Moment hierarchy for a compass-type model on the diamond lattice

Spins 1/2 with Pauli matrices σ = (X, Y, Z) sit on the infinite diamond lattice. Its 3D cell has six sites (A1 to A6), and A2(−1,0,0) is A2 shifted by (−1,0,0) cells. Each cell's twelve bonds are equivalent, with K = 1: x-bonds A1–A2, A1–A2(−1,0,0), A4–A6, A4–A6(0,−1,0); y-bonds A1–A3, A1–A3(0,1,0), A5–A6(0,0,1), A5–A6(1,0,1); z-bonds A2–A5, A2–A5(0,1,0), A3–A4, A3–A4(−1,0,0).
H = Σ K σᵞᵢσᵞⱼ counts each bond once. Here γ is the bond's own axis. Bound the ground-state energy per site, e.

Bounds are rounded outwards (lower ones down, upper ones up). Gaps and percentages come from the printed numbers.

Let k be the mean of ⟨σᵞσᵞ⟩ over the bonds. Then e = 2k. A symmetry that permutes the bonds' axes permutes X, Y and Z with them, by a rotation that includes time reversal if the permutation is odd. Squares give a first bound. Products are symmetrized, so that anticommuting strings cancel, and a string outside H is bounded by ±1.
Call A1 site 0 and A2, A2(−1,0,0), A3, A3(0,1,0) sites 1 to 4, with T₁ = X₀X₁+X₀X₂+Y₀Y₃+Y₀Y₄. For V = 2.8 + T₁,
  0 ≤ V² = 7.84 + 5.6 T₁ + T₁².
On average T₁ = 4k and T₁² ≤ 8, so 22.4 k ≥ −15.84.
Multiplying by 5/56 gives e ≥ −1.4143.

Any state bounds e from above. These repeat a unit along the given cell vectors, perhaps with commuting or disjoint gates on top, so that interval arithmetic can evaluate them on the infinite lattice.
optimized unit | repeated by | e ≤
six unentangled spins | (1,0,0) (0,1,0) (0,0,1) | −1 + 10⁻⁶
six spins with 12 commuting gates exp(−iθSᶻSᶻ), one a bond, in local axes | (1,0,0) (0,1,0) (0,0,1) | −1.1211
one 15-site and one 9-site cluster | (2,2,0) (1,−1,0) (0,1,1) | −1.0856
one 15-site and one 9-site cluster joined by six 4-site gates | (2,2,0) (1,−1,0) (0,1,1) | −1.1218

The matrix ⟨P†Q⟩ over any list of operators is positive semidefinite in every state. A ground state averaged over symmetries keeps its energy, so entries can be equated under translations and 48 point operations, and many vanish or coincide by spin symmetries and time reversal. Optimizing over the remaining entries, or moments, is a semidefinite program, whose dual certificate is verified in interval arithmetic. The list is centred on A1, with 1 included, and reach is the sum of an operator's sites' distances from the centre, in bonds. For example, with A1, A2, A3, A2(−1,0,0) as sites 0 to 3, the matrix's real part includes
P \ Q | X₀ | X₁ | X₃ | iZ₀Y₂
X₀ | 1 | k | k | k
X₁ | k | 1 | ⟨X₁X₃⟩ | 0
X₃ | k | ⟨X₁X₃⟩ | 1 | 0
iZ₀Y₂ | k | 0 | 0 | 1

rung | operators added (how many) | moments | e ≥ | relative gap to −1.1218 | seconds
1 | X, Y, Z to reach 1 (15); H's own bond strings to reach 1 (4) | 2 | −1.4143 | 26% | <0.1
2 | X, Y, Z to reach 6 (717); H's own bond strings to reach 9 (220) | 264 | −1.4143 | 26% | 0.7
3 | other Pauli strings on bonds to reach 11 (2944) | 299 | −1.2147 | 8.3% | 0.8
4 | products of spins two steps apart to reach 4 (702) | 514 | −1.1988 | 6.9% | 2
5 | three-spin products to reach 5 (810) | 623 | −1.1793 | 5.1% | 2
6 | products of spins two steps apart to reach 8 (4104); three-spin products to reach 10 (5832) | 1586 | −1.1743 | 4.7% | 13
Three-spin products live on connected triples.

Starting from rung 5's −1.1793, each group of operators is either dropped or extended by one shell, and the extensions' gains were used to choose rung 6:
operators | e ≥ if dropped | next reach (how many) | moments | e ≥ if extended
X, Y, Z | −1.1959 | not run | – | –
H's own bond strings | −1.1819 | 11 (368) | 882 | −1.1790
other Pauli strings on bonds | −1.1964 | not run | – | –
products of spins two steps apart | −1.1899 | 6 (1944) | 779 | −1.1772
three-spin products | −1.1988 | 6 (1782) | 797 | −1.1777
Dropping three-spin products costs most, 0.0195 or 34% of that rung's gap. Of the extensions that were run, that of products of spins two steps apart gains most, 0.0021 or 3.7% of that rung's gap.

Rung 6 raises the −1.4143 worked out above to −1.1743, with a separate certificate that isn't printed. So −1.1743 ≤ e ≤ −1.1218, which is 0.1218 to 0.1743 below the unentangled state's −1. Diagonalizing 12 sites with periods (1,1,0) (1,−1,0) (0,1,1) gives an uncertified −1.2101, which the lower bound rules out for the infinite lattice.